Casimir bounds for a Heisenberg magnet in a field on an infinite decorated chain of five sites per cell

Site i has spin sᵢ and spin vector Sᵢ (ħ = 1). H is the sum of h over all shifts of the site numbers by multiples of 5. Enclose the ground-state energy per cell, e₀, for
  (a) h = 2S₁·S₄ + 2S₂·S₃ + S₃·S₄ + S₄·S₅ + S₄·S₇ + S₅·S₈ − (5/2)(S₁ᶻ + S₂ᶻ + S₃ᶻ + S₄ᶻ + S₅ᶻ), with all spins 1/2
  (b) h = 2S₁·S₄ + 3S₂·S₃ + S₃·S₄ + S₄·S₅ + S₄·S₇ + 3S₅·S₈ − (3/2)(S₁ᶻ + S₂ᶻ + S₃ᶻ + S₄ᶻ + S₅ᶻ), with all spins 1/2

Bounds are rounded outwards (lower ones down, upper ones up). Percentages come from the rounded numbers as printed.

(a) Giving each term its own lowest eigenvalue, e₀ ≥ −49/4. Larger blocks can do better, and the addition of angular momenta solves some of them. Translates of a term count as the same term.

If the spins of two groups of sites add up to p ≥ q, the scalar product of their spin vectors is at least −q(p + 1). Two groups of sites whose spins add up to p and q have, at total spin S, a scalar product of at least [S(S+1) − p(p+1) − q(q+1)]/2. When a block's field μ equals one of its allowed values of S, S(S+1)/2 − μS is least there. Allowing single bonds to take shares of the field, write h as the sum of the left sides in
  −S₁ᶻ ≥ −1/2
  −S₂ᶻ ≥ −1/2
  (1/2)(−S₅ᶻ) ≥ −1/4
  (1/2)S₁·S₄ ≥ −(1/2)·(1/2)·(3/2) = −3/8
  (3/2)[S₁·S₄ − (S₁ + S₄)ᶻ] ≥ (3/2)[(2 − 2·(3/4))/2 − 1] = −9/8
  S₇·S₄ ≥ −(1/2)·(3/2) = −3/4
  (1/2)S₂·S₃ ≥ −3/8
  (3/2)[S₂·S₃ − (S₂ + S₃)ᶻ] ≥ −9/8
  S₈·S₅ − (S₅ + S₈)ᶻ ≥ (2 − 2·(3/4))/2 − 1 = −3/4
  S₃·S₄ ≥ −3/4
  S₄·S₅ − (S₄ + S₅)ᶻ ≥ −3/4
The shared terms add up: −1 − 3/2 = −5/2 for S₁ᶻ, S₂ᶻ; −1/2 − 1 − 1 = −5/2 for S₅ᶻ; 1/2 + 3/2 = 2 for S₁·S₄, S₂·S₃; −3/2 − 1 = −5/2 for S₄ᶻ, S₃ᶻ. So e₀ ≥ −29/4 = −7.25.

Allowing stars (a site with some of its neighbours), write h as the sum of the left sides in
  (4/3)[S₂·S₃ − (S₂ + S₃)ᶻ] ≥ (4/3)[(2 − 2·(3/4))/2 − 1] = −1
  (2/3)[S₈·S₅ − (S₅ + S₈)ᶻ] ≥ (2/3)[(2 − 2·(3/4))/2 − 1] = −1/2
  (2/9)[S₈·(S₅ + S₇) − (3/2)(S₅ + S₇ + S₈)ᶻ] ≥ (2/9)[(15/4 − 3/4 − 2)/2 − 9/4] = −7/18
  (1/3)S₃·(S₂ + S₄) ≥ −(1/3)·(1/2)·2 = −1/3
  (1/9)S₈·(S₅ + S₇ + S₉) ≥ −(1/9)·(1/2)·(5/2) = −5/36
  (1/9)[S₄·(S₁ + S₃) − (3/2)(S₁ + S₃ + S₄)ᶻ] ≥ (1/9)[(15/4 − 3/4 − 2)/2 − 9/4] = −7/36
  S₄·(S₁ + S₅) − (3/2)(S₁ + S₄ + S₅)ᶻ ≥ (15/4 − 3/4 − 2)/2 − 9/4 = −7/4
  (5/9)[S₄·(S₁ + S₇) − (3/2)(S₁ + S₄ + S₇)ᶻ] ≥ (5/9)[(15/4 − 3/4 − 2)/2 − 9/4] = −35/36
  (1/9)S₄·(S₃ + S₇) ≥ −(1/9)·(1/2)·2 = −1/9
  (1/3)S₄·(S₁ + S₃ + S₇) ≥ −(1/3)·(1/2)·(5/2) = −5/12
Here 4/3 + 2/9 + 1/3 + 1/9 = 2 for S₂·S₃; −4/3 − (2/9)·(3/2) − (5/9)·(3/2) = −5/2 for S₂ᶻ; −4/3 − 2/3 − (2/9)·(3/2) − (1/9)·(3/2) = −5/2 for S₃ᶻ; 2/3 + 2/9 + 1/9 = 1 for S₅·S₈; −2/3 − (2/9)·(3/2) − 1·(3/2) = −5/2 for S₅ᶻ; 1/3 + 1/9 + 1/9 + 1/9 + 1/3 = 1 for S₃·S₄; 1/9 + 1 + 5/9 + 1/3 = 2 for S₁·S₄; −(1/9)·(3/2) − 1·(3/2) − (5/9)·(3/2) = −5/2 for S₄ᶻ, S₁ᶻ; 5/9 + 1/9 + 1/3 = 1 for S₄·S₇. So e₀ ≥ −209/36 ≥ −5.8056. Allowing bipartite blocks (two groups with every bond between them) gains nothing.

For an upper bound, take the state, repeated every five sites, with
  S₁ + S₃ + S₅ + S₇ (spin 2) and S₄ coupled to spin 3/2 up, with scalar product −3/2 and ⟨S₁ᶻ⟩ = ⟨S₃ᶻ⟩ = ⟨S₅ᶻ⟩ = ⟨S₇ᶻ⟩ = 9/20, ⟨S₄ᶻ⟩ = −3/10
In a group of sites at its largest spin p, Sᵢ acts as sᵢ/p times the group's spin, and an inner bond gives sᵢsⱼ. The moments follow from a rule: if spins p and q are coupled to total spin S with Sᶻ = S, the first has the mean z component [S(S+1) + p(p+1) − q(q+1)]/(2S + 2). A bond between separate factors of the state gives ⟨Sᵢᶻ⟩⟨Sⱼᶻ⟩. This gives ⟨h⟩ = 2·(−3/8) + 2·(9/20)·(9/20) − 3/8 − 3/8 − 3/8 + (9/20)·(9/20) − (5/2)·(3/2) = −5.0175.

Hence −5.8056 ≤ e₀ ≤ −5.0175, a gap of 16% of the trial energy's depth below the spectrum's mean (at 0). A ring of 10 sites gives −5.223 (uncertified).

(b) Term by term, e₀ ≥ −12.

Allowing single bonds to take shares of the field, write h as the sum of the left sides in
  (3/2)(−S₂ᶻ) ≥ −3/4
  (1/2)S₁·S₄ ≥ −3/8
  (3/2)[S₁·S₄ − (S₁ + S₄)ᶻ] ≥ −9/8
  S₇·S₄ ≥ −3/4
  3S₂·S₃ ≥ −3·(1/2)·(3/2) = −9/4
  (3/2)S₈·S₅ ≥ −(3/2)·(1/2)·(3/2) = −9/8
  (3/2)[S₈·S₅ − (S₅ + S₈)ᶻ] ≥ −9/8
  S₃·S₄ ≥ −3/4
  S₄·S₅ ≥ −3/4
Here 1/2 + 3/2 = 2 for S₁·S₄; 3/2 + 3/2 = 3 for S₅·S₈. So e₀ ≥ −9.

Allowing stars, write h as the sum of the left sides in
  (3/4)[S₁·S₄ − (S₁ + S₄)ᶻ] ≥ (3/4)[(2 − 2·(3/4))/2 − 1] = −9/16
  (3/8)[S₂·S₃ − (S₂ + S₃)ᶻ] ≥ (3/8)[(2 − 2·(3/4))/2 − 1] = −9/32
  (3/8)[S₈·S₅ − (S₅ + S₈)ᶻ] ≥ −9/32
  (15/8)S₈·(S₅ + S₇) ≥ −(15/8)·(1/2)·2 = −15/8
  (1/2)[S₈·(S₅ + S₇) − (3/2)(S₅ + S₇ + S₈)ᶻ] ≥ (1/2)[(15/4 − 3/4 − 2)/2 − 9/4] = −7/8
  (1/4)S₈·(S₅ + S₇ + S₉) ≥ −(1/4)·(1/2)·(5/2) = −5/16
  (1/4)[S₄·(S₁ + S₅) − (3/2)(S₁ + S₄ + S₅)ᶻ] ≥ (1/4)[(15/4 − 3/4 − 2)/2 − 9/4] = −7/16
  (1/4)[S₄·(S₁ + S₇) − (3/2)(S₁ + S₄ + S₇)ᶻ] ≥ −7/16
  (3/4)S₄·(S₁ + S₃ + S₅ + S₇) ≥ −(3/4)·(1/2)·3 = −9/8
Here 3/4 + 1/4 + 1/4 + 3/4 = 2 for S₁·S₄; −3/4 − (1/4)·(3/2) − (1/4)·(3/2) = −3/2 for S₁ᶻ, S₄ᶻ; 3/8 + 15/8 + 1/2 + 1/4 = 3 for S₂·S₃, S₅·S₈; −3/8 − (1/2)·(3/2) − (1/4)·(3/2) = −3/2 for S₂ᶻ, S₅ᶻ; −3/8 − 3/8 − (1/2)·(3/2) = −3/2 for S₃ᶻ; 1/4 + 3/4 = 1 for S₃·S₄, S₄·S₅, S₄·S₇. So e₀ ≥ −99/16 = −6.1875.

Allowing bipartite blocks, write h as the sum of the left sides in
  (1/4)(−S₁ᶻ) ≥ −1/8
  (5/4)[S₁·S₄ − (S₁ + S₄)ᶻ] ≥ (5/4)[(2 − 2·(3/4))/2 − 1] = −15/16
  (5/3)S₈·(S₅ + S₇) ≥ −(5/3)·(1/2)·2 = −5/3
  (5/6)[S₈·(S₅ + S₇) − (3/2)(S₅ + S₇ + S₈)ᶻ] ≥ (5/6)[(15/4 − 3/4 − 2)/2 − 9/4] = −35/24
  (1/4)S₈·(S₅ + S₇ + S₉) ≥ −5/16
  (3/4)S₄·(S₁ + S₃ + S₅ + S₇) ≥ −9/8
  (1/4)[(S₄ + S₈)·(S₅ + S₇) − (S₄ + S₅ + S₇ + S₈)ᶻ] ≥ (1/4)[(2 − 2·2)/2 − 1] = −1/2
Here −1/4 − 5/4 = −3/2 for S₁ᶻ; 5/4 + 3/4 = 2 for S₁·S₄; −5/4 − 1/4 = −3/2 for S₄ᶻ; 5/3 + 5/6 + 1/4 + 1/4 = 3 for S₅·S₈, S₂·S₃; −(5/6)·(3/2) − 1/4 = −3/2 for S₃ᶻ, S₅ᶻ, S₂ᶻ; 1/4 + 3/4 = 1 for S₃·S₄; 3/4 + 1/4 = 1 for S₄·S₅, S₄·S₇. So e₀ ≥ −49/8 = −6.125.

For an upper bound, take the state, repeated every five sites, with
  S₅ + S₇ (spin 1) and S₈ coupled to spin 1/2 up, with scalar product −1 and ⟨S₅ᶻ⟩ = ⟨S₇ᶻ⟩ = 1/3, ⟨S₈ᶻ⟩ = −1/6
  the singlet S₁·S₄ = −3/4
This gives ⟨h⟩ = 2·(−3/4) + 3·(−1/2) + 3·(−1/2) − (3/2)·(1/2) = −21/4 = −5.25.

Hence −6.125 ≤ e₀ ≤ −5.25, a gap of 17% of the trial energy's depth below the spectrum's mean (at 0). A ring of 10 sites gives −5.499.